Enclosing the natural occupation numbers of BCl

BCl has a bond of 1.72 Å, with z pointing from B to Cl. Ĥ is the Coulomb Hamiltonian of 10 electrons (12 more are frozen) in 8 orbitals: 5σ² 6σ² 2π⁴ 7σ² of Hartree–Fock (RHF) in cc-pVTZ, and the 3 virtual combinations closest to the STO-3G space. Its rounded integrals define a finite-basis problem, not the continuum one. Energies are in mEh, with totals counted from E(RHF) = −484.156 Eh. The Fock levels are 5σ −1159 (86% on Cl), 6σ −668 (70% on Cl), 2π −523 (93% on Cl), 7σ −380 (89% on B), 3π 171 (93% on B) and 8σ 455 (67% on B). Percentages are uncertified weights of orbitals on atoms and, below, of vectors in excitations i → a of the RHF determinant (only the largest are listed).

ψ is the lowest of 328 ¹A₁ states (in C₂v), and n₁ ≥ … ≥ n₈ are the eigenvalues of its spin-summed one-electron density matrix. Given sharp floors L under its energy and β under the next level, bound them from the energies E and occupations of trial states φ: the normalized Møller–Plesset wavefunctions through a given order. Bounds are rounded outwards. Widths are taken from the printed bounds; other table entries, intermediate steps and diagnostics use unrounded values.

As an exception, sums of occupations come from their rounded bounds. The margin (±) from Weyl's inequality is rounded up.

The second ¹A₁ level (86% 2π → 3π), rounded down, is β = 302. A verified Cholesky factorization of Ĥ − β plus a rank-one term proves that only ψ lies below it (this step needs the whole matrix, and is not timed below). A converged Temple bound gives L ≈ −50.0904. By Eckart, the angle between φ and ψ has sin²θ ≤ (E − L)/(β − L). Half of any orbital's occupation is a probability, sin²α, and no measurement separates two states by more than their angle, so α moves by at most θ. By min–max this holds for each n_k.

Order 2 lies 2.5788 above L, so θ ≤ arcsin √(2.5788/352.090) ≈ 0.08569. Its n₆ = 0.0289 has α = 0.1206, so ψ's lies between 2 sin²(0.1206 − θ) and 2 sin²(0.1206 + θ), in [0.002, 0.084]. Its n₅ = 1.9524 has α = 1.4159, so ψ's lies between 2 sin²(1.4159 − θ) and 2 sin²(1.4159 + θ), in [1.886, 1.991]. Weyl's inequality with the trace distance gives only n₆ = 0.0289 ± 0.172, which does not even prove it positive. The last column divides by the uncertified true n₆ = 0.0485.
φ | dimension | ms to find φ | E − L | θ ≤ | true θ (uncertified) | n₅ of φ | of ψ | n₆ of φ | of ψ | width/n₆
RHF | 1 | <0.1 | 50.1 | 0.387 | 0.25 | 2 | [1.715, 2] | 0 | [0, 0.285] | 5.9
order 1 | 44 | 0.6 | 10.0 | 0.170 | 0.12 | 1.9785 | [1.854, 2] | 0.0154 | [0, 0.130] | 2.7
order 2 | 251 | 1 | 2.58 | 0.0857 | 0.059 | 1.9524 | [1.886, 1.991] | 0.0289 | [0.002, 0.084] | 1.7
order 3 | 328 | 1 | 0.871 | 0.0498 | 0.031 | 1.9360 | [1.896, 1.967] | 0.0393 | [0.016, 0.072] | 1.2
order 4 | 328 | 1 | 0.432 | 0.0351 | 0.016 | 1.9267 | [1.898, 1.951] | 0.0437 | [0.025, 0.067] | 0.87
order 6 | 328 | 2 | 0.277 | 0.0281 | 0.0079 | 1.9200 | [1.896, 1.941] | 0.0475 | [0.031, 0.067] | 0.74
order 8 | 328 | 2 | 0.253 | 0.0269 | 0.0069 | 1.9186 | [1.896, 1.939] | 0.0482 | [0.033, 0.067] | 0.70

With order 8's θ ≤ 0.0269:
occupation | φ's natural orbital | in φ | α | in ψ
n₁ | 86% 5σ | 1.9996 | 1.5571 | [1.9967, 2]
n₂, n₃ | 100% 2π | 1.9910 | 1.5037 | [1.982, 1.997]
n₄ | 74% 6σ | 1.9843 | 1.4822 | [1.973, 1.993]
n₅ | 87% 7σ | 1.9186 | 1.3677 | [1.896, 1.939]
n₆, n₇ | 100% 3π | 0.0482 | 0.1559 | [0.033, 0.067]
n₈ | 100% 8σ | 0.0189 | 0.0974 | [0.009, 0.031]

The weak occupations, from n₆ on, add up to [0.075, 0.165], while 10 less the others gives [0.074, 0.171]. Between 0.02 and 1.98, a common rule for choosing active orbitals, lie n₅ to n₇, and n₄ and n₈ remain undecided. Lowering L by 0.1 would widen n₆ to [0.030, 0.070], by 1 to [0.018, 0.092] and by 10 to [0, 0.204].

Varying B–Cl, with new orbitals, order 8 gives:
B–Cl | E − L | β − L | θ ≤ | n₅ of φ | of ψ | n₆ of φ | of ψ
1.50 Å | 0.00414 | 416 | 0.00316 | 1.9361 (7σ) | [1.9338, 1.9383] | 0.0416 (3π) | [0.0398, 0.0435]
1.72 Å | 0.253 | 352 | 0.0269 | 1.9186 (7σ) | [1.896, 1.939] | 0.0482 (3π) | [0.033, 0.067]
2.00 Å | 12.1 | 280 | 0.210 | 1.9001 (7σ) | [1.644, 2] | 0.0568 (3π) | [0, 0.274]
2.30 Å | – | – | no bound | – | – | – | –
2.80 Å | – | – | no bound | – | – | – | –